Raising a lower bound with T1 and T2 operators, a few at a time: one C=N bond and one C–O σ bond of oxazole, in a state of higher spin

Oxazole (C₃H₃NO, SMILES c1cocn1, with its heavy atoms numbered from the left). Bond lengths in Å: O–C4 1.34; C4–N 1.29. We keep 6 electrons in 6 atom-centred combinations of RHF/6-31G orbitals, and freeze the other 30. They are 1 = sp(O→C4), 2 = sp(C4→O), 3 = sp(C4→N), 4 = sp(N→C4), 5 = p(C4), 6 = p(N).

Let a_p and b_p remove an up and a down electron from orbital p, and E_pq = a_p†a_q + b_p†b_q. Then H = Σ h_pq E_pq + ½ Σ (pq|rs) (E_pq E_rs − δ_qr E_ps) is defined by these rounded integrals, with h_pq = h_qp and (pq|rs) = (qp|rs) = (rs|pq). Any others are set to zero. That can drop small repulsion integrals, apart from their mean field, which we add to h. With that and the rounding, this H is only a model of the active space. Energies are in millihartree.
h11 = −2883, h22 = −2873, h33 = −2981, h44 = −3043, h55 = −2594, h66 = −2531, h12 = −597, h13 = −61, h14 = −37, h23 = −160, h24 = −7, h34 = −684, h56 = −128
(11|11) = 1071, (11|22) = 554, (11|33) = 401, (11|44) = 291, (11|55) = 418, (11|66) = 276, (22|22) = 779, (22|33) = 649, (22|44) = 418, (22|55) = 578, (22|66) = 339, (33|33) = 822, (33|44) = 576, (33|55) = 595, (33|66) = 423, (44|44) = 995, (44|55) = 408, (44|66) = 699, (55|55) = 563, (55|66) = 339, (66|66) = 665
(12|12) = 17, (13|13) = 4, (15|15) = 4, (16|16) = 4, (23|23) = 63, (24|24) = 6, (25|25) = 51, (34|34) = 17, (35|35) = 70, (36|36) = 4, (45|45) = 2, (46|46) = 74, (56|56) = 6
(11|12) = 12, (11|13) = −33, (11|23) = 28, (11|24) = 13, (11|34) = −3, (11|56) = −32, (22|12) = 35, (22|13) = 2, (22|23) = 23, (22|24) = 17, (22|56) = −14, (33|12) = 2, (33|13) = 17, (33|23) = 11, (33|24) = −2, (33|34) = 35, (44|12) = −5, (44|13) = 11, (44|14) = −2, (44|23) = 13, (44|24) = −36, (44|34) = 16, (44|56) = −2, (55|12) = 7, (55|13) = 6, (55|23) = 6, (55|24) = 7, (55|34) = 9, (55|56) = −7, (66|12) = −4, (66|13) = 5, (66|23) = 15, (66|24) = −23, (66|34) = −3, (66|56) = −5
(12|23) = 7, (12|24) = 2, (13|23) = −5, (13|34) = 2, (13|56) = 2, (15|16) = −3, (16|25) = 3, (23|24) = −4, (23|34) = 3, (24|34) = −2, (25|26) = −2, (25|35) = 29, (25|36) = 3, (25|45) = 3, (25|46) = 6, (26|46) = −2, (34|56) = 6, (35|36) = 9, (35|45) = 4, (35|46) = 21, (36|45) = 3, (36|46) = 5, (45|46) = 4

Here we take a higher spin than the mean field has, and keep the same orbitals and geometry.

E₀ is the lowest energy of this finite-basis H for 6 electrons with total spin 1. ⟨H⟩ is linear in the moments γ_pq = ⟨E_pq⟩ and Γ(pq|rs) = ⟨E_pq E_rs⟩ − δ_qr γ_ps, the spin-free one- and two-electron reduced density matrices (RDMs). As H is real, we can take the state to be real, with γ_pq = γ_qp and Γ(pq|rs) = Γ(rs|pq) = Γ(qp|sr). Minimizing ⟨H⟩ over all values of the moments that meet a chosen set of necessary conditions is a semidefinite program, and gives a lower bound (the variational 2-RDM method, or bootstrap).

Our operators are the excitations E_pq, the triplet excitations M_pq = √6 b_p†a_q, the singlet pairs S_pq = b_q a_p + b_p a_q, the triplet pairs T_pq = √6 a_q a_p, the hole pairs S† and T†, and c_p = √2 a_p and c†. The square roots only clear fractions. Averaging a state over all directions of its spin leaves γ and Γ unchanged, so we always do so, for trial states too. Then γ and Γ determine the averages of our operators' products, through ⟨a_p†a_q⟩ = γ_pq/2, ⟨a_p†b_r†b_s a_q⟩ = [2Γ(pq|rs) + Γ(ps|rq)]/6 and ⟨a_p†a_r†a_s a_q⟩ = [Γ(pq|rs) − Γ(ps|rq)]/6, and the same with a and b exchanged.

The N-representability conditions that we impose are:
- Sum rules, two for the number of electrons and one for the total spin: Σ γ_pp = 6, Σ_r Γ(pq|rr) = 5γ_pq and Σ Γ(pq|qp) = −10.
- The square O†O has ⟨O†O⟩ ≥ 0 for every real combination O of the operators in a chosen basis, so that their moment matrix ⟨A†B⟩ is positive semidefinite. It has a block for each type of operator, and the constant 1 counts as type E. Complete blocks give the P (S, T), Q (S†, T†) and G (E, M) conditions.

For a cubic operator O, the three-body terms cancel in the anticommutator {O†, O} = O†O + OO†, which we take as its square. So ⟨{O†, O}⟩ ≥ 0 is one more condition on the same moments (Erdahl). Cubic operators in the basis get blocks of their own, with entries ⟨{A†, B}⟩. The blocks Ec and Ma hold the products E_pq c_r (spin 1/2) and M_pq a_r (spin 3/2), and if complete they give the T2 condition. Sc and Ta hold S_pq c_r (spin 1/2) and T_pq a_r (spin 3/2), and give T1. Not all are independent, as S_pq c_r + S_qr c_p + S_rp c_q = 0.

This H is small enough to diagonalize, so we do that first. To make a trial state, we take the main kets of the exact lowest state, and optimize and round their amplitudes. This trial state, which we don't normalize, gives an upper bound. In its kets, pq creates the singlet pair a_p†b_q† + a_q†b_p†, pp creates a_p†b_p†, and a lone p creates a_p†.
ψ = 200|11 34 5 6⟩ + 199|11 44 5 6⟩ + 177|12 44 5 6⟩ + 174|12 34 5 6⟩ + 156|11 33 5 6⟩ + 130|12 33 5 6⟩ + 110|22 44 5 6⟩ + 103|22 34 5 6⟩ + 75|22 33 5 6⟩ + 14|11 56 3 4⟩ + 12|12 56 3 4⟩ − 12|14 33 5 6⟩ + 9|13 44 5 6⟩ + 8|11 66 3 4⟩ + 7|12 66 3 4⟩ + 7|22 56 3 4⟩ + 7|25 34 1 6⟩ + 7|25 44 1 6⟩ + 5|11 55 3 4⟩ − 5|24 33 5 6⟩ + 5|25 33 1 6⟩ − 4|11 22 5 6⟩ − 4|11 45 2 6⟩ + 4|12 55 3 4⟩ + 4|22 45 1 6⟩ + 4|22 66 3 4⟩ + 3|11 25 3 6⟩ − 3|14 22 5 6⟩ + 3|14 23 5 6⟩ + 3|22 35 1 6⟩ + 3|23 44 5 6⟩ + 2|22 55 3 4⟩ − 2|33 44 5 6⟩ − 2|33 45 1 6⟩ + 2|35 44 1 6⟩ − |34 66 1 2⟩
Its energy is U ≈ −12268.294, and its correlation energy, counted from the determinant of its most occupied natural orbitals, is 29. The orbitals hold 1.27, 0.73, 0.87, 1.13, 1.00 and 1.00 electrons. By the gap we mean U minus the lower bound, and by a gain or loss a rise or fall of the lower bound. We also use E₀ to judge our progress and decide when to stop.

We start with every linear and quadratic operator in the basis. The bound is then −12281.17.

At each step we look for single operators or small groups that would rule out the current minimizer, and shortlist them, mainly by cheap estimates that use ψ. We try each candidate by solving again, and keep the one that raises the bound most per operator. Those that we show or work through are picked afterwards: the winner, and a sample that favours large gains and violations. Choices are made before rounding, and ties or very near ties are broken arbitrarily. Gains, losses and computed bounds follow from the rounded gaps, so a very small gain or loss shows as zero. Moments, matrix entries, weights and other diagnostics are each rounded from unrounded values, so they can disagree in the last digits, or show as zero when small. Numbers are computed in floating point unless they are called proved. Proved bounds are rounded outwards, and the windows between them come from the printed numbers, as do percentages. By the minimizer we mean the optimal moments, taken near their analytic centre if they aren't unique.

In tables, O combines the new operators, and perhaps some already in the basis, so that its square has a negative average at the minimizer.

Steps 1 and 2, showing only what we keep:
step | gap | add | O | ⟨{O†, O}⟩ | in ψ | gain
1 | 12.88 | E61c2, E62c1 | E61c2 − E62c1 | −0.083 | 0.0058 | 2.47
2 | 10.41 | S36c4, S46c3 | S46c3 − 0.8 S36c4 | −0.049 | 0.0088 | 2.26

Step 3. The gap is 8.15. We try 32 candidates, and show 8.
(a) The minimizer has Γ(25|52) = −0.420 (−0.397 in ψ; coefficient 51 in ⟨H⟩, counting every term with this moment) and Γ(11|55) = 1.260 (1.268 in ψ). For A = S25c1, B = S15c2 and C = S24c5,
⟨{A†, A}⟩ = 4 − 2γ11 − 2γ22 − 2γ55 + Γ(11|22) + Γ(11|55) + 2Γ(22|55) + 2Γ(25|52) = 0.438
⟨{A†, B}⟩ = −2 + γ11 + γ22 + γ55 − Γ(11|55) + Γ(12|21) − Γ(15|51) − Γ(22|55) − Γ(25|52) = 0.550, ⟨{B†, B}⟩ = 4 − 2γ11 − 2γ22 − 2γ55 + Γ(11|22) + 2Γ(11|55) + 2Γ(15|51) + Γ(22|55) = 0.636
⟨{A†, C}⟩ = γ14 − Γ(12|24) − Γ(14|22) + Γ(15|54) = 0.03, ⟨{B†, C}⟩ = γ14 − Γ(12|24) − Γ(14|22) − Γ(14|55) − Γ(15|54) = −0.04, ⟨{C†, C}⟩ = 4 − 2γ22 − 2γ44 − 2γ55 + 2Γ(22|44) + Γ(22|55) + 2Γ(24|42) + Γ(44|55) = 1.00
So O = A − 0.8B − 0.1C has ⟨{O†, O}⟩ = −0.037, against 0.015 in ψ.
Adding S15c2, S24c5 and S25c1 gains 1.32, and separately they gain 0.00, 0.00 and 0.00.
(b) The minimizer has Γ(25|52) = −0.420 (−0.397 in ψ; coefficient 51 in ⟨H⟩) and Γ(11|55) = 1.260 (1.268 in ψ). For A = S25c1 and B = S15c2,
⟨{A†, A}⟩ = 4 − 2γ11 − 2γ22 − 2γ55 + Γ(11|22) + Γ(11|55) + 2Γ(22|55) + 2Γ(25|52) = 0.438
⟨{A†, B}⟩ = −2 + γ11 + γ22 + γ55 − Γ(11|55) + Γ(12|21) − Γ(15|51) − Γ(22|55) − Γ(25|52) = 0.550, ⟨{B†, B}⟩ = 4 − 2γ11 − 2γ22 − 2γ55 + Γ(11|22) + 2Γ(11|55) + 2Γ(15|51) + Γ(22|55) = 0.636
So O = A − 0.8B has ⟨{O†, O}⟩ = −0.035, against 0.0093 in ψ.
Adding S15c2 and S25c1 gains 0.84, though neither helps alone.
(c) The minimizer has Γ(25|52) = −0.420 (−0.397 in ψ; coefficient 51 in ⟨H⟩). For A = E52c1, B = E51c2 and C = E54c2,
⟨{A†, A}⟩ = 2γ55 + Γ(11|22) − Γ(11|55) + 2Γ(25|52) = 0.438
⟨{A†, B}⟩ = −γ55 + Γ(12|21) − Γ(15|51) − Γ(25|52) = 0.550, ⟨{B†, B}⟩ = 2γ55 + Γ(11|22) + 2Γ(15|51) − Γ(22|55) = 0.636
⟨{A†, C}⟩ = Γ(12|24) − Γ(15|54) = −0.05, ⟨{B†, C}⟩ = Γ(14|22) + 2Γ(15|54) = 0.09, ⟨{C†, C}⟩ = 2γ55 + Γ(22|44) − Γ(22|55) + 2Γ(45|54) = 1.07
So O = A − 0.8B + 0.1C has ⟨{O†, O}⟩ = −0.049, against 0.0090 in ψ.
Adding E51c2, E52c1 and E54c2 gains 1.91, and separately they gain 0.00, 0.00 and 0.00.
Gains from other candidates: E51c2 and E52c1 → 0.79; E61c3 → 0.07; E61c4 → 0.09; E62c3 → 0.11; S44c5 → 0.10.
We keep E51c2, E52c1 and E54c2.

The dual solution is a certificate: it writes ⟨H⟩ as the bound plus nonnegative terms, such as weighted squares. A term's slack is its value in ψ, so the slacks add up to the gap and show where the bound, or ψ, falls short. In a tight certificate, an operator's square can therefore have a large weight only if the operator nearly annihilates ψ. A certificate's split into squares isn't unique, so squares that we quote in different places can come from different splits.

Step 4. The gap is 6.24. We try 35 candidates, and show 8.
Terms with most slack, taking at most one from each block: the square of E53 + 0.78 E35 − 0.78 E54 + 0.77 E45 + … with weight 51 has 0.9; the square of M33 − 0.92 M22 − 0.6 M11 − 0.52 M34 + … with weight 48 has 0.8.
(a) The minimizer has Γ(35|53) = −0.489 (−0.476 in ψ; coefficient 70 in ⟨H⟩) and Γ(33|55) = 0.868 (0.874 in ψ). For A = S35c4 and B = S45c3,
⟨{A†, A}⟩ = 4 − 2γ33 − 2γ44 − 2γ55 + Γ(33|44) + 2Γ(33|55) + 2Γ(35|53) + Γ(44|55) = 0.460
⟨{A†, B}⟩ = −2 + γ33 + γ44 + γ55 − Γ(33|55) + Γ(34|43) − Γ(35|53) − Γ(44|55) − Γ(45|54) = 0.567, ⟨{B†, B}⟩ = 4 − 2γ33 − 2γ44 − 2γ55 + Γ(33|44) + Γ(33|55) + 2Γ(44|55) + 2Γ(45|54) = 0.657
So O = A − 0.8B has ⟨{O†, O}⟩ = −0.027, against 0.0094 in ψ.
Adding S35c4 and S45c3 gains 0.69, and separately they gain 0.01 and 0.01.
(b) The minimizer has Γ(46|64) = −0.623 (−0.602 in ψ; coefficient 74 in ⟨H⟩). For A = S46c3, B = S36c4 and C = S46c1,
⟨{A†, A}⟩ = 4 − 2γ33 − 2γ44 − 2γ66 + Γ(33|44) + Γ(33|66) + 2Γ(44|66) + 2Γ(46|64) = 0.4490
⟨{A†, B}⟩ = −2 + γ33 + γ44 + γ66 − Γ(33|66) + Γ(34|43) − Γ(36|63) − Γ(44|66) − Γ(46|64) = 0.55602, ⟨{B†, B}⟩ = 4 − 2γ33 − 2γ44 − 2γ66 + Γ(33|44) + 2Γ(33|66) + 2Γ(36|63) + Γ(44|66) = 0.6885
⟨{A†, C}⟩ = −2γ13 + Γ(13|44) + Γ(13|66) = 0.013, ⟨{B†, C}⟩ = γ13 − Γ(13|66) + Γ(14|43) − Γ(16|63) = −0.025, ⟨{C†, C}⟩ = 4 − 2γ11 − 2γ44 − 2γ66 + Γ(11|44) + Γ(11|66) + 2Γ(44|66) + 2Γ(46|64) = 0.90
So O = A − 0.8B − 0.04C has ⟨{O†, O}⟩ = −0.0012, against 0.0072 in ψ.
Adding S46c1 gains 0.04.
(c) The minimizer has Γ(16|61) = −0.633 (−0.624 in ψ; coefficient 4 in ⟨H⟩). For A = E61c2, B = E62c1 and C = E62c3,
⟨{A†, A}⟩ = 2γ66 + Γ(11|22) + 2Γ(16|61) − Γ(22|66) = 0.5427
⟨{A†, B}⟩ = −γ66 + Γ(12|21) − Γ(16|61) − Γ(26|62) = 0.5336, ⟨{B†, B}⟩ = 2γ66 + Γ(11|22) − Γ(11|66) + 2Γ(26|62) = 0.5247
⟨{A†, C}⟩ = Γ(12|23) − Γ(16|63) = 0.052, ⟨{B†, C}⟩ = Γ(13|22) − Γ(13|66) = −0.028, ⟨{C†, C}⟩ = 2γ66 + Γ(22|33) + 2Γ(26|62) − Γ(33|66) = 1.01
So O = A − B − 0.1C has ⟨{O†, O}⟩ = −0.0057, against 0.0069 in ψ.
Adding E62c3 gains 0.16.
Gains from other candidates: E51c3, E53c4 and E54c3 → 0.87; E53c4 and E54c3 → 0.71; E54c1 → 0.08; E63c2 → 0.14; S13c5, S35c4 and S45c3 → 0.86.
We keep E53c4 and E54c3. To see why E53c4 and E54c3 go together, note that E53c4|12 34 5 6⟩ = E54c3|12 34 5 6⟩ and E53c4|12 56 3 4⟩ = −E54c3|12 34 5 6⟩. In ψ, |12 34 5 6⟩ and |12 56 3 4⟩ have amplitudes 174 and 12, so they cancel in E53c4 − 0.93 E54c3. Its square averages to 0.010 in ψ, against 0.48 for E53c4 alone. The new certificate has E54c3 in the square of E53c4 − 0.84 E54c3 − 0.51 E62c1 + 0.51 E61c2 + …, with weight 36, and its cross terms with E54c3 supply 60 of the coefficient 70 of Γ(35|53) in ⟨H⟩.

Step 5. The gap is 5.53. We try 31 candidates, and show 7.
Slack in each block or other part of the certificate, leaving out any that rounds to zero: E 2.5, M 1.0, S 0.3, S† 0.4, Ec 0.9, Sc 0.4.
(a) The minimizer has Γ(46|64) = −0.623 (−0.602 in ψ; coefficient 74 in ⟨H⟩). For A = S46c3, B = S36c4 and C = S36c2,
⟨{A†, A}⟩ = 4 − 2γ33 − 2γ44 − 2γ66 + Γ(33|44) + Γ(33|66) + 2Γ(44|66) + 2Γ(46|64) = 0.4432
⟨{A†, B}⟩ = −2 + γ33 + γ44 + γ66 − Γ(33|66) + Γ(34|43) − Γ(36|63) − Γ(44|66) − Γ(46|64) = 0.5495, ⟨{B†, B}⟩ = 4 − 2γ33 − 2γ44 − 2γ66 + Γ(33|44) + 2Γ(33|66) + 2Γ(36|63) + Γ(44|66) = 0.6813
⟨{A†, C}⟩ = γ24 + Γ(23|34) − Γ(24|66) − Γ(26|64) = 0.036, ⟨{B†, C}⟩ = −2γ24 + Γ(24|33) + Γ(24|66) = −0.020, ⟨{C†, C}⟩ = 4 − 2γ22 − 2γ33 − 2γ66 + Γ(22|33) + Γ(22|66) + 2Γ(33|66) + 2Γ(36|63) = 1.14
So O = A − 0.8B − 0.05C has ⟨{O†, O}⟩ = −0.0023, against 0.0081 in ψ.
Adding S36c2 gains 0.08.
(b) The minimizer has Γ(35|53) = −0.485 (−0.476 in ψ; coefficient 70 in ⟨H⟩). For A = E53c4, B = E54c3 and C = E52c3,
⟨{A†, A}⟩ = 2γ55 + Γ(33|44) + 2Γ(35|53) − Γ(44|55) = 0.462
⟨{A†, B}⟩ = −γ55 + Γ(34|43) − Γ(35|53) − Γ(45|54) = 0.5516, ⟨{B†, B}⟩ = 2γ55 + Γ(33|44) − Γ(33|55) + 2Γ(45|54) = 0.659
⟨{A†, C}⟩ = Γ(23|34) − Γ(25|54) = 0.052, ⟨{B†, C}⟩ = Γ(24|33) + 2Γ(25|54) = −0.067, ⟨{C†, C}⟩ = 2γ55 + Γ(22|33) + 2Γ(25|52) − Γ(33|55) = 0.92
So O = A − 0.8B − 0.1C has ⟨{O†, O}⟩ = −0.011, against 0.0089 in ψ.
Adding E52c3 gains 0.31.
Gains from other candidates: E51c3 → 0.16; E63c1 → 0.16; E64c1 → 0.04; E64c4 → 0.08; S26c4 → 0.09.
We keep E52c3, which takes two electrons from sp(C4→O) and sp(C4→N) and puts one into p(C4).

Step 6. The gap is 5.22. We try 29 candidates, and show 8.
(a) The minimizer has Γ(35|53) = −0.486 (−0.476 in ψ; coefficient 70 in ⟨H⟩) and γ55 = 0.996 (1.000 in ψ). For A = E53c4, B = E54c3 and C = E52c4,
⟨{A†, A}⟩ = 2γ55 + Γ(33|44) + 2Γ(35|53) − Γ(44|55) = 0.4599
⟨{A†, B}⟩ = −γ55 + Γ(34|43) − Γ(35|53) − Γ(45|54) = 0.5499, ⟨{B†, B}⟩ = 2γ55 + Γ(33|44) − Γ(33|55) + 2Γ(45|54) = 0.6618
⟨{A†, C}⟩ = Γ(23|44) + 2Γ(25|53) = −0.065, ⟨{B†, C}⟩ = Γ(24|43) − Γ(25|53) = 0.025, ⟨{C†, C}⟩ = 2γ55 + Γ(22|44) + 2Γ(25|52) − Γ(44|55) = 0.88
So O = A − 0.8B + 0.1C has ⟨{O†, O}⟩ = −0.0046, against 0.016 in ψ.
Adding E52c4 gains 0.18.
(b) The minimizer has Γ(46|64) = −0.623 (−0.602 in ψ; coefficient 74 in ⟨H⟩). For A = S46c3, B = S36c4 and C = S44c5,
⟨{A†, A}⟩ = 4 − 2γ33 − 2γ44 − 2γ66 + Γ(33|44) + Γ(33|66) + 2Γ(44|66) + 2Γ(46|64) = 0.4438
⟨{A†, B}⟩ = −2 + γ33 + γ44 + γ66 − Γ(33|66) + Γ(34|43) − Γ(36|63) − Γ(44|66) − Γ(46|64) = 0.5489, ⟨{B†, B}⟩ = 4 − 2γ33 − 2γ44 − 2γ66 + Γ(33|44) + 2Γ(33|66) + 2Γ(36|63) + Γ(44|66) = 0.6788
⟨{A†, C}⟩ = 2Γ(35|64) = −0.056, ⟨{B†, C}⟩ = −2Γ(34|65) − 2Γ(35|64) = 0.030, ⟨{C†, C}⟩ = 8 − 8γ44 − 4γ55 + 4Γ(44|44) + 4Γ(44|55) = 1.76
So O = A − 0.8B + 0.05C has ⟨{O†, O}⟩ = −0.0036, against 0.0074 in ψ.
Adding S44c5 gains 0.12.
Gains from other candidates: E46c2 → 0.04; E51c3 → 0.16; E62c3 → 0.15; E63c1 and E64c1 → 0.24; E64c2 → 0.14; E64c4 → 0.11.
We keep E52c4, which takes two electrons from sp(C4→O) and sp(N→C4) and puts one into p(C4). The new certificate has E52c4 in the square of E53c4 − 0.83 E54c3 − 0.38 E62c1 + 0.06 E52c4 + …, with weight 46, and its cross terms with E52c4 supply 16 of the coefficient 58 of Γ(25|53) in ⟨H⟩.

Step 7. The gap is 5.04. We try 31 candidates, and show 11.
(a) The minimizer has Γ(16|61) = −0.632 (−0.624 in ψ; coefficient 4 in ⟨H⟩). For A = E61c2, B = E62c1 and C = E42c5,
⟨{A†, A}⟩ = 2γ66 + Γ(11|22) + 2Γ(16|61) − Γ(22|66) = 0.5451
⟨{A†, B}⟩ = −γ66 + Γ(12|21) − Γ(16|61) − Γ(26|62) = 0.5339, ⟨{B†, B}⟩ = 2γ66 + Γ(11|22) − Γ(11|66) + 2Γ(26|62) = 0.5230
⟨{A†, C}⟩ = −Γ(16|45) = −0.028, ⟨{B†, C}⟩ = −Γ(15|46) = 0.026, ⟨{C†, C}⟩ = 2γ44 + Γ(22|55) + 2Γ(24|42) − Γ(44|55) = 1.03
So O = A − B + 0.05C has ⟨{O†, O}⟩ = −0.0025, against 0.0084 in ψ.
Adding E42c5 gains 0.04.
(b) The minimizer has Γ(16|61) = −0.632 (−0.624 in ψ; coefficient 4 in ⟨H⟩). For A = E61c2, B = E62c1 and C = E62c3,
⟨{A†, A}⟩ = 2γ66 + Γ(11|22) + 2Γ(16|61) − Γ(22|66) = 0.5451
⟨{A†, B}⟩ = −γ66 + Γ(12|21) − Γ(16|61) − Γ(26|62) = 0.5339, ⟨{B†, B}⟩ = 2γ66 + Γ(11|22) − Γ(11|66) + 2Γ(26|62) = 0.5230
⟨{A†, C}⟩ = Γ(12|23) − Γ(16|63) = 0.046, ⟨{B†, C}⟩ = Γ(13|22) − Γ(13|66) = −0.027, ⟨{C†, C}⟩ = 2γ66 + Γ(22|33) + 2Γ(26|62) − Γ(33|66) = 1.00
So O = A − B − 0.1C has ⟨{O†, O}⟩ = −0.0043, against 0.0069 in ψ.
Adding E62c3 gains 0.16.
Gains from other candidates: E46c2 → 0.06; E54c1 → 0.08; E63c1 and E64c1 → 0.22; E63c2 → 0.12; E64c1 → 0.09; E64c2 → 0.12; E64c4 → 0.13; S44c5 → 0.13; S56c1 and S66c2 → 0.01.
We keep E62c3, which takes two electrons from sp(C4→O) and sp(C4→N) and puts one into p(N).

Step 8. The gap is 4.88. We try 39 candidates, and show 12.
(a) The minimizer has Γ(46|64) = −0.622 (−0.602 in ψ; coefficient 74 in ⟨H⟩). For A = S46c3, B = S36c4 and C = S44c5,
⟨{A†, A}⟩ = 4 − 2γ33 − 2γ44 − 2γ66 + Γ(33|44) + Γ(33|66) + 2Γ(44|66) + 2Γ(46|64) = 0.4445
⟨{A†, B}⟩ = −2 + γ33 + γ44 + γ66 − Γ(33|66) + Γ(34|43) − Γ(36|63) − Γ(44|66) − Γ(46|64) = 0.5488, ⟨{B†, B}⟩ = 4 − 2γ33 − 2γ44 − 2γ66 + Γ(33|44) + 2Γ(33|66) + 2Γ(36|63) + Γ(44|66) = 0.6774
⟨{A†, C}⟩ = 2Γ(35|64) = −0.058, ⟨{B†, C}⟩ = −2Γ(34|65) − 2Γ(35|64) = 0.033, ⟨{C†, C}⟩ = 8 − 8γ44 − 4γ55 + 4Γ(44|44) + 4Γ(44|55) = 1.76
So O = A − 0.8B + 0.05C has ⟨{O†, O}⟩ = −0.0041, against 0.0074 in ψ.
Adding S44c5 gains 0.13.
(b) The minimizer has Γ(35|53) = −0.486 (−0.476 in ψ; coefficient 70 in ⟨H⟩) and γ55 = 0.995 (1.000 in ψ). For A = E53c4, B = E54c3, C = E16c4 and D = E52c3,
⟨{A†, A}⟩ = 2γ55 + Γ(33|44) + 2Γ(35|53) − Γ(44|55) = 0.4596
⟨{A†, B}⟩ = −γ55 + Γ(34|43) − Γ(35|53) − Γ(45|54) = 0.5487, ⟨{B†, B}⟩ = 2γ55 + Γ(33|44) − Γ(33|55) + 2Γ(45|54) = 0.6634
⟨{A†, C}⟩ = 2Γ(16|35) = 0.052, ⟨{B†, C}⟩ = −Γ(16|35) = −0.026, ⟨{C†, C}⟩ = 2γ11 − Γ(11|44) + 2Γ(16|61) + Γ(44|66) = 0.98
⟨{A†, D}⟩ = Γ(23|34) − Γ(25|54) = 0.030, ⟨{B†, D}⟩ = Γ(24|33) + 2Γ(25|54) = −0.032, ⟨{C†, D}⟩ = 0, ⟨{D†, D}⟩ = 2γ55 + Γ(22|33) + 2Γ(25|52) − Γ(33|55) = 0.92
So O = A − 0.83B − 0.1C − 0.06D has ⟨{O†, O}⟩ = −0.0026, against 0.015 in ψ.
Adding E16c4 gains 0.07.
Gains from other candidates: E14c6 → 0.04; E35c2 → 0.07; E46c2 → 0.05; E63c1 → 0.10; E64c2 → 0.08; E64c4 → 0.12; S46c1 → 0.09; S55c1 and S56c2 → 0.00; S56c1 and S66c2 → 0.01; S66c5 → 0.02.
We keep S44c5, which takes three electrons from sp(N→C4) and p(C4).

Step 9. The gap is 4.75. We try 44 candidates, and show 8.
(a) The minimizer has Γ(16|61) = −0.631 (−0.624 in ψ; coefficient 4 in ⟨H⟩) and Γ(26|63) = −0.039 (−0.018 in ψ; coefficient 0 in ⟨H⟩). For A = E61c2, B = E62c1 and C = E63c1,
⟨{A†, A}⟩ = 2γ66 + Γ(11|22) + 2Γ(16|61) − Γ(22|66) = 0.5466
⟨{A†, B}⟩ = −γ66 + Γ(12|21) − Γ(16|61) − Γ(26|62) = 0.5333, ⟨{B†, B}⟩ = 2γ66 + Γ(11|22) − Γ(11|66) + 2Γ(26|62) = 0.5227
⟨{A†, C}⟩ = Γ(12|31) − Γ(26|63) = 0.048, ⟨{B†, C}⟩ = Γ(11|23) + 2Γ(26|63) = −0.050, ⟨{C†, C}⟩ = 2γ66 + Γ(11|33) − Γ(11|66) + 2Γ(36|63) = 1.09
So O = A − B − 0.1C has ⟨{O†, O}⟩ = −0.0060, against 0.0093 in ψ.
Adding E63c1 gains 0.12.
(b) The minimizer has Γ(46|64) = −0.622 (−0.602 in ψ; coefficient 74 in ⟨H⟩). For A = S46c3, B = S36c4, C = S46c1 and D = S44c5,
⟨{A†, A}⟩ = 4 − 2γ33 − 2γ44 − 2γ66 + Γ(33|44) + Γ(33|66) + 2Γ(44|66) + 2Γ(46|64) = 0.4447
⟨{A†, B}⟩ = −2 + γ33 + γ44 + γ66 − Γ(33|66) + Γ(34|43) − Γ(36|63) − Γ(44|66) − Γ(46|64) = 0.5486, ⟨{B†, B}⟩ = 4 − 2γ33 − 2γ44 − 2γ66 + Γ(33|44) + 2Γ(33|66) + 2Γ(36|63) + Γ(44|66) = 0.6790
⟨{A†, C}⟩ = −2γ13 + Γ(13|44) + Γ(13|66) = 0.012, ⟨{B†, C}⟩ = γ13 − Γ(13|66) + Γ(14|43) − Γ(16|63) = −0.044, ⟨{C†, C}⟩ = 4 − 2γ11 − 2γ44 − 2γ66 + Γ(11|44) + Γ(11|66) + 2Γ(44|66) + 2Γ(46|64) = 0.90
⟨{A†, D}⟩ = 2Γ(35|64) = −0.040, ⟨{B†, D}⟩ = −2Γ(34|65) − 2Γ(35|64) = 0.015, ⟨{C†, D}⟩ = 2Γ(15|64) = 0.04, ⟨{D†, D}⟩ = 8 − 8γ44 − 4γ55 + 4Γ(44|44) + 4Γ(44|55) = 1.76
So O = A − 0.8B − 0.05C + 0.03D has ⟨{O†, O}⟩ = −0.0026, against 0.0054 in ψ.
Adding S46c1 gains 0.10.
Gains from other candidates: E26c3 → 0.06; E36c2 → 0.06; E42c6 → 0.05; E64c2 → 0.10; S14c2, S24c1 and S33c1 → 0.13; S26c3 → 0.04.
We keep E63c1, which takes two electrons from sp(O→C4) and sp(C4→N) and puts one into p(N). The new certificate has E63c1 in the square of E62c1 − 0.97 E61c2 + 0.78 E52c1 − 0.63 E51c2 + 0.03 E63c1 + …, with weight 25, and its cross terms with E63c1 supply 3.4 of the coefficient 6 of Γ(25|63) in ⟨H⟩.

Step 10. The gap is 4.63. We try 48 candidates, and show 12.
Terms with most slack: the square of E14 − 0.8 E41 + 0.73 E23 − 1.5 + … with weight 61 has 0.8; the square of M22 − 0.71 M33 + 0.59 M11 + 0.43 M12 + … with weight 49 has 0.7.
(a) The minimizer has Γ(46|64) = −0.621 (−0.602 in ψ; coefficient 74 in ⟨H⟩). For A = S46c3, B = S36c4, C = S46c1 and D = S44c5,
⟨{A†, A}⟩ = 4 − 2γ33 − 2γ44 − 2γ66 + Γ(33|44) + Γ(33|66) + 2Γ(44|66) + 2Γ(46|64) = 0.4462
⟨{A†, B}⟩ = −2 + γ33 + γ44 + γ66 − Γ(33|66) + Γ(34|43) − Γ(36|63) − Γ(44|66) − Γ(46|64) = 0.5487, ⟨{B†, B}⟩ = 4 − 2γ33 − 2γ44 − 2γ66 + Γ(33|44) + 2Γ(33|66) + 2Γ(36|63) + Γ(44|66) = 0.6773
⟨{A†, C}⟩ = −2γ13 + Γ(13|44) + Γ(13|66) = 0.012, ⟨{B†, C}⟩ = γ13 − Γ(13|66) + Γ(14|43) − Γ(16|63) = −0.046, ⟨{C†, C}⟩ = 4 − 2γ11 − 2γ44 − 2γ66 + Γ(11|44) + Γ(11|66) + 2Γ(44|66) + 2Γ(46|64) = 0.90
⟨{A†, D}⟩ = 2Γ(35|64) = −0.040, ⟨{B†, D}⟩ = −2Γ(34|65) − 2Γ(35|64) = 0.018, ⟨{C†, D}⟩ = 2Γ(15|64) = 0.01, ⟨{D†, D}⟩ = 8 − 8γ44 − 4γ55 + 4Γ(44|44) + 4Γ(44|55) = 1.76
So O = A − 0.8B − 0.06C + 0.03D has ⟨{O†, O}⟩ = −0.0026, against 0.0057 in ψ.
Adding S46c1 gains 0.10.
(b) The minimizer has Γ(16|61) = −0.629 (−0.624 in ψ; coefficient 4 in ⟨H⟩) and Γ(16|45) = 0.034 (0.000 in ψ; coefficient 0 in ⟨H⟩). For A = E61c2, B = E62c1 and C = E45c2,
⟨{A†, A}⟩ = 2γ66 + Γ(11|22) + 2Γ(16|61) − Γ(22|66) = 0.5496
⟨{A†, B}⟩ = −γ66 + Γ(12|21) − Γ(16|61) − Γ(26|62) = 0.5332, ⟨{B†, B}⟩ = 2γ66 + Γ(11|22) − Γ(11|66) + 2Γ(26|62) = 0.5202
⟨{A†, C}⟩ = 2Γ(16|45) = 0.069, ⟨{B†, C}⟩ = −Γ(16|45) = −0.034, ⟨{C†, C}⟩ = 2γ44 − Γ(22|44) + Γ(22|55) + 2Γ(45|54) = 1.12
So O = A − B − 0.1C has ⟨{O†, O}⟩ = −0.0060, against 0.017 in ψ.
Adding E45c2 gains 0.10.
Gains from other candidates: E16c3 → 0.09; E16c4 → 0.09; E32c5 → 0.05; E35c2 → 0.09; E46c2 → 0.09; E64c2 → 0.00; S16c4 → 0.04; S36c1 → 0.04; S36c2 → 0.06; S66c5 → 0.04.
We keep S46c1, which takes three electrons from sp(O→C4), sp(N→C4) and p(N). The new certificate has S46c1 in the square of S46c3 − 0.81 S36c4 − 0.04 S46c1 + 0.03 S44c5, with weight 54.

Step 11. The gap is 4.53. We try 48 candidates, and show 8.
The off-diagonal moments that lower the minimizer's energy most, relative to ψ, are γ56 = 0.015 (0.003 in ψ; coefficient −256 in ⟨H⟩), Γ(46|64) = −0.621 (−0.602 in ψ; coefficient 74 in ⟨H⟩), Γ(11|56) = 0.021 (0.003 in ψ; coefficient −64 in ⟨H⟩) and Γ(25|52) = −0.415 (−0.397 in ψ; coefficient 51 in ⟨H⟩).
add | O | ⟨{O†, O}⟩ | in ψ | gain
E16c3 | E53c4 − 0.8 E54c3 + 0.09 E16c3 − 0.06 E52c3 | −0.0048 | 0.015 | 0.09
E16c4 | E53c4 − 0.8 E54c3 − 0.1 E16c4 − 0.06 E52c3 | −0.0044 | 0.017 | 0.10
E45c2 | E61c2 − E62c1 − 0.1 E45c2 − 0.06 E62c3 | −0.0083 | 0.015 | 0.09
E46c2 | E52c1 − 0.8 E51c2 − 0.1 E46c2 + 0.1 E54c2 | −0.0060 | 0.018 | 0.08
E64c1 | E61c2 − E62c1 + 0.1 E64c1 − 0.05 E63c1 | −0.0025 | 0.0061 | 0.07
S14c2, S23c4, S24c1 | S14c2 − S24c1 − 0.1 S23c4 | −0.016 | 0.0051 | 0.15
S14c2, S24c1, S56c1 | S14c2 − S24c1 + 0.4 S56c1 | −0.017 | 0.014 | 0.07
S66c5 | S66c5 + 0.9 S46c3 − 0.7 S36c4 | −0.0069 | 0.0089 | 0.02
We keep E16c4, which takes two electrons from sp(N→C4) and p(N) and puts one into sp(O→C4).

Step 12. The gap is 4.43. We try 47 candidates, and show 6.
add | O | ⟨{O†, O}⟩ | in ψ | gain
E16c3 | E53c4 − 0.8 E54c3 + 0.08 E16c3 + 0.06 E52c4 | −0.0033 | 0.018 | 0.05
E51c4 | E53c4 − 0.8 E54c3 − 0.32 E51c4 + 0.31 E52c3 + 0.19 E52c4 | −0.0037 | 0.015 | 0.09
E63c2 | E52c1 − 0.84 E51c2 + 0.8 E61c2 − 0.8 E62c1 + 0.1 E54c2 + 0.1 E63c2 | −0.0090 | 0.014 | 0.08
S14c2, S24c1, S33c1 | S14c2 − S24c1 + 0.1 S33c1 | −0.013 | 0.0078 | 0.12
S56c1, S66c2 | S66c2 − 0.8 S56c1 | −0.015 | 0.0023 | 0.01
S66c5 | S66c5 + 0.9 S46c3 − 0.7 S36c4 | −0.010 | 0.0089 | 0.02
We keep E51c4, which takes two electrons from sp(O→C4) and sp(N→C4) and puts one into p(C4). The new certificate has E51c4 in the square of E52c1 − 0.82 E51c2 + 0.53 E62c1 + 0.16 E51c4 + …, with weight 31, and its cross terms with E51c4 supply 8.0 of the coefficient 14 of Γ(24|55) in ⟨H⟩.

Step 13. The gap is 4.34. We try 47 candidates, and show 6.
add | O | ⟨{O†, O}⟩ | in ψ | gain
E35c1 | E61c2 − E62c1 + 0.06 E35c1 − 0.06 E62c3 | −0.0024 | 0.0075 | 0.03
E36c1 | E52c1 − 0.8 E51c2 + 0.09 E54c2 + 0.05 E36c1 + 0.03 E51c4 | −0.0018 | 0.010 | 0.04
E53c1 | E52c1 − 0.8 E51c2 + 0.4 E53c1 − 0.26 E54c2 + 0.06 E51c4 | −0.0056 | 0.013 | 0.09
E63c2 | E52c1 + E61c2 − E62c1 − 0.8 E51c2 + 0.1 E54c2 + 0.1 E63c2 | −0.0067 | 0.018 | 0.07
S14c2, S24c1, S33c1 | S14c2 − S24c1 + 0.1 S33c1 | −0.013 | 0.0078 | 0.14
S66c5 | S66c5 + 0.8 S46c3 − 0.7 S36c4 | −0.010 | 0.0041 | 0.02
We keep E53c1, which takes two electrons from sp(O→C4) and sp(C4→N) and puts one into p(C4).

Step 14. The gap is 4.25. We try 43 candidates, and show 8.
add | O | ⟨{O†, O}⟩ | in ψ | gain
E42c6 | E52c1 − 0.82 E51c2 + 0.1 E54c2 + 0.06 E42c6 + 0.03 E51c4 | −0.0021 | 0.010 | 0.06
E64c4 | E53c4 − 0.83 E54c3 + 0.1 E52c4 + 0.07 E64c4 − 0.04 E51c4 + 0.04 E53c1 | −0.0012 | 0.0061 | 0.09
E63c2 | E52c1 + 0.9 E61c2 − 0.9 E62c1 − 0.8 E51c2 + 0.1 E53c1 + 0.1 E63c2 | −0.0078 | 0.016 | 0.09
E63c3 | E53c4 − 0.83 E54c3 + 0.08 E52c4 + 0.06 E63c3 − 0.04 E51c4 + 0.04 E53c1 | −0.00042 | 0.0045 | 0.05
E64c1 | E52c1 − 0.8 E51c2 + 0.1 E53c1 + 0.08 E64c1 + 0.04 E51c4 | −0.0032 | 0.013 | 0.09
S14c2, S23c4, S24c1 | S14c2 − S24c1 − 0.1 S23c4 | −0.016 | 0.0051 | 0.15
S56c1, S66c2 | S66c2 − 0.8 S56c1 | −0.018 | 0.0023 | 0.02
S66c5 | S66c5 + 0.8 S46c3 − 0.7 S36c4 | −0.011 | 0.0041 | 0.04
We keep E64c4, which takes two electrons from sp(N→C4) and puts one into p(N).

Step 15. The gap is 4.16. We try 48 candidates, and show 6.
add | O | ⟨{O†, O}⟩ | in ψ | gain
E31c2, E32c1, E34c1 | E31c2 − E32c1 + 0.03 E34c1 | −0.010 | 0.011 | 0.12
E63c2 | E52c1 − E62c1 + 0.95 E61c2 − 0.8 E51c2 + 0.1 E53c1 + 0.1 E63c2 | −0.0074 | 0.016 | 0.09
E64c1 | E52c1 − 0.8 E51c2 + 0.1 E53c1 + 0.07 E64c1 + 0.04 E51c4 | −0.0029 | 0.011 | 0.08
S13c2, S23c1 | S13c2 − S23c1 | −0.013 | 0.0071 | 0.20
S13c2, S23c1, S24c3 | S13c2 − S23c1 + 0.1 S24c3 | −0.013 | 0.0061 | 0.25
S66c5 | S66c5 + 0.9 S46c3 − 0.7 S36c4 | −0.015 | 0.0089 | 0.05
We keep S13c2 and S23c1. Note that (S23c1)†|12 44 5 6⟩ = (S13c2)†|12 44 5 6⟩. So this ket of ψ is annihilated by the adjoint of S23c1 − S13c2. Its square averages to 0.0071 in ψ, against 0.51 for S23c1 alone. The new certificate has S13c2 in the square of S23c1 − 0.98 S13c2, with weight 25, and its cross terms with S13c2 supply 49 of the coefficient 63 of Γ(23|32) in ⟨H⟩.

Step 16. The gap is 3.96. We try 47 candidates, and show 7.
add | O | ⟨{O†, O}⟩ | in ψ | gain
E63c2 | E52c1 + E61c2 − E62c1 − 0.8 E51c2 + 0.12 E63c2 + 0.1 E53c1 | −0.0079 | 0.020 | 0.09
E64c1 | E52c1 − 0.83 E51c2 + 0.1 E53c1 + 0.07 E64c1 + 0.05 E51c4 | −0.0032 | 0.0089 | 0.09
E64c2 | E61c2 − E62c1 − 0.3 E64c2 + 0.23 E63c1 − 0.03 E62c3 | −0.0026 | 0.0058 | 0.02
S13c4 | S13c2 − S23c1 − 0.06 S13c4 | −0.0021 | 0.0062 | 0.05
S24c3 | S13c2 − S23c1 + 0.06 S24c3 | −0.0019 | 0.0052 | 0.05
S33c2 | S13c2 − S23c1 + 0.04 S33c2 | −0.0028 | 0.0052 | 0.07
S66c5 | S46c3 + 0.9 S66c5 − 0.8 S36c4 | −0.013 | 0.0088 | 0.04
We keep E63c2, which takes two electrons from sp(C4→O) and sp(C4→N) and puts one into p(N). The new certificate has E63c2 in the square of E52c1 − 0.84 E51c2 − 0.67 E62c1 + 0.66 E61c2 + 0.04 E63c2 + …, with weight 30, and its cross terms with E63c2 supply 1.5 of the coefficient 4 of Γ(13|22) in ⟨H⟩.

Step 17. The gap is 3.87. We try 43 candidates, and show 9.
add | O | ⟨{O†, O}⟩ | in ψ | gain
E11c2, E41c2, E42c1 | E41c2 − E42c1 + 0.04 E11c2 | −0.0063 | 0.012 | 0.05
E13c6 | E53c4 − 0.84 E54c3 − 0.06 E13c6 + 0.06 E52c4 − 0.05 E51c4 + 0.05 E64c4 | −0.0018 | 0.0079 | 0.06
E36c1 | E52c1 − 0.84 E51c2 + 0.1 E36c1 + 0.1 E54c2 + 0.04 E51c4 | −0.0037 | 0.016 | 0.07
E45c2 | E61c2 − E62c1 − 0.1 E45c2 | −0.0053 | 0.017 | 0.08
E46c2 | E52c1 − 0.84 E51c2 − 0.1 E46c2 + 0.1 E54c2 | −0.0058 | 0.015 | 0.08
S15c2, S15c3, S25c1 | S25c1 − 0.8 S15c2 − 0.04 S15c3 | −0.014 | 0.0084 | 0.10
S33c2 | S13c2 − S23c1 + 0.04 S33c2 | −0.0027 | 0.0052 | 0.07
S56c1, S66c2 | S66c2 − 0.9 S56c1 | −0.023 | 0.0033 | 0.05
S66c5 | S46c3 + S66c5 − 0.8 S36c4 | −0.015 | 0.0088 | 0.05
We keep E45c2, which takes two electrons from sp(C4→O) and p(C4) and puts one into sp(N→C4).

Steps 18 and 19, showing only what we keep:
step | gap | add | O | ⟨{O†, O}⟩ | in ψ | gain
18 | 3.79 | S66c5 | S46c3 + 0.9 S66c5 − 0.8 S36c4 | −0.015 | 0.0088 | 0.08
19 | 3.71 | S55c1 | S13c2 − S23c1 − 0.5 S55c1 | −0.012 | 0.0077 | 0.07

Step 20. The gap is 3.64. We try 36 candidates, and show 4.
Slack by part: E 1.54, M 0.55, S 0.17, S† 0.33, Ec 0.67, Sc 0.38.
Gains from some candidates: E64c2 → 0.01; S33c2 → 0.07; S44c2 → 0.05; S56c2 → 0.02.
A larger group can help where its members can't. So when progress is slow, we may also add many of a block's operators at once, and repeatedly drop those that the certificate needs least. Of the groups along the way that are small enough for one step (never over 14) and keep over 15% of the gain that the pruning starts with, we take the one that gains most per operator. Blocks that are hardly violated or lack fewer than four operators are left out. A dash means that the operators added gain too little to be worth pruning, or that pruning left no such group. In blocks Ec, Ma and Sc the pruning starts from only 64 of the missing operators.
block | lowest eigenvalue if complete | missing operators | gain from all | group left by pruning | its gain | per operator
Ec | −0.021 | 199 | 2.49 | E15c1, E25c2, E35c3, E41c2, E42c1, E43c2, E45c4 | 0.15 | 0.021
Ma | −0.0049 | 90 | 0.06 | – | – | –
Sc | −0.030 | 82 | 2.20 | S14c2, S15c2, S16c2, S22c3, S22c4, S24c1, S25c1, S26c1, S33c1, S33c2, S35c1, S35c2 | 0.95 | 0.079
Ta | −0.00038 | 20 | 0.00 | – | – | –
We keep S14c2, S15c2, S16c2, S22c3, S22c4, S24c1, S25c1, S26c1, S33c1, S33c2, S35c1 and S35c2.

At steps 6 and 10 we also tried adding many operators at once and pruning them, but got no better small group. With 37 operators added, the bound is −12270.980 and the gap is 2.686. We stop here to keep the program small.

Gains from completing one block: Ec → 1.544; Ma → 0.090; Sc → 1.243; Ta → 0.019.
Completing every cubic block would leave a gap of 1.058.

To see which of the first 18 choices still matter, we take each out of the final basis in turn:
operators | gain when added | loss if removed now
E61c2, E62c1 | 2.47 | 0.126
S36c4, S46c3 | 2.26 | 1.71
E51c2, E52c1, E54c2 | 1.91 | 0.148
E53c4, E54c3 | 0.71 | 1.79
E52c3 | 0.31 | 0.008
E52c4 | 0.18 | 0.267
E62c3 | 0.16 | 0.014
S44c5 | 0.13 | 0.068
E63c1 | 0.12 | 0.047
S46c1 | 0.10 | 0.065
E16c4 | 0.10 | 0.189
E51c4 | 0.09 | 0.080
E53c1 | 0.09 | 0.045
E64c4 | 0.09 | 0.080
S13c2, S23c1 | 0.20 | 0.45
E63c2 | 0.09 | 0.055
E45c2 | 0.08 | 0.050
S66c5 | 0.08 | 0.064

The sum-of-squares certificate for the conditions that we chose, rounded to rational numbers and verified in exact arithmetic, proves E₀ ≥ −12270.981. These are some of its main squares:
weight | operator | slack
67 | S23c1 − 0.46 S13c2 + 0.27 S22c4 − 0.09 S14c2 + … | 0.16
54 | S46c3 − 0.84 S36c4 − 0.29 S26c1 + 0.27 S16c2 + … | 0.20
52 | E53c4 − 0.85 E54c3 − 0.36 E52c1 + 0.3 E51c2 + … | 0.26
48 | S14c2 − 0.62 S24c1 + 0.21 S22c3 − 0.14 S13c2 + … | 0.11
35 | S25c1 − 0.83 S15c2 + 0.19 S26c1 − 0.18 S16c2 + … | 0.19
22 | E62c1 − 0.97 E61c2 − 0.2 E52c1 + 0.17 E51c2 + … | 0.07
Note that S14c2|12 44 5 6⟩ = S24c1|12 44 5 6⟩. So this ket of ψ is annihilated by S14c2 − S24c1. Its square averages to 0.012 in ψ, against 0.52 for S14c2 alone.
Note that S25c1|12 34 5 6⟩ = S15c2|12 34 5 6⟩ and S25c1|25 34 1 6⟩ = −2 S15c2|12 34 5 6⟩. In ψ, |12 34 5 6⟩ and |25 34 1 6⟩ have amplitudes 174 and 7, so they cancel in S25c1 − 0.92 S15c2. Its square averages to 0.0065 in ψ, against 0.47 for S25c1 alone.
Note that E62c1|12 34 5 6⟩ = E61c2|12 34 5 6⟩ and E62c1|25 34 1 6⟩ = −E61c2|12 34 5 6⟩. In ψ, |12 34 5 6⟩ and |25 34 1 6⟩ have amplitudes 174 and 7, so they cancel in E62c1 − 0.96 E61c2. Its square averages to 0.0048 in ψ, against 0.51 for E62c1 alone.

With the trial state, we have proved −12270.981 ≤ E₀ ≤ −12268.294, a window of 2.687, or 9.3% of ψ's correlation energy. Our earlier diagonalization gave E₀ ≈ −12268.551, so the lower bound is off by 2.430 and the upper by 0.257.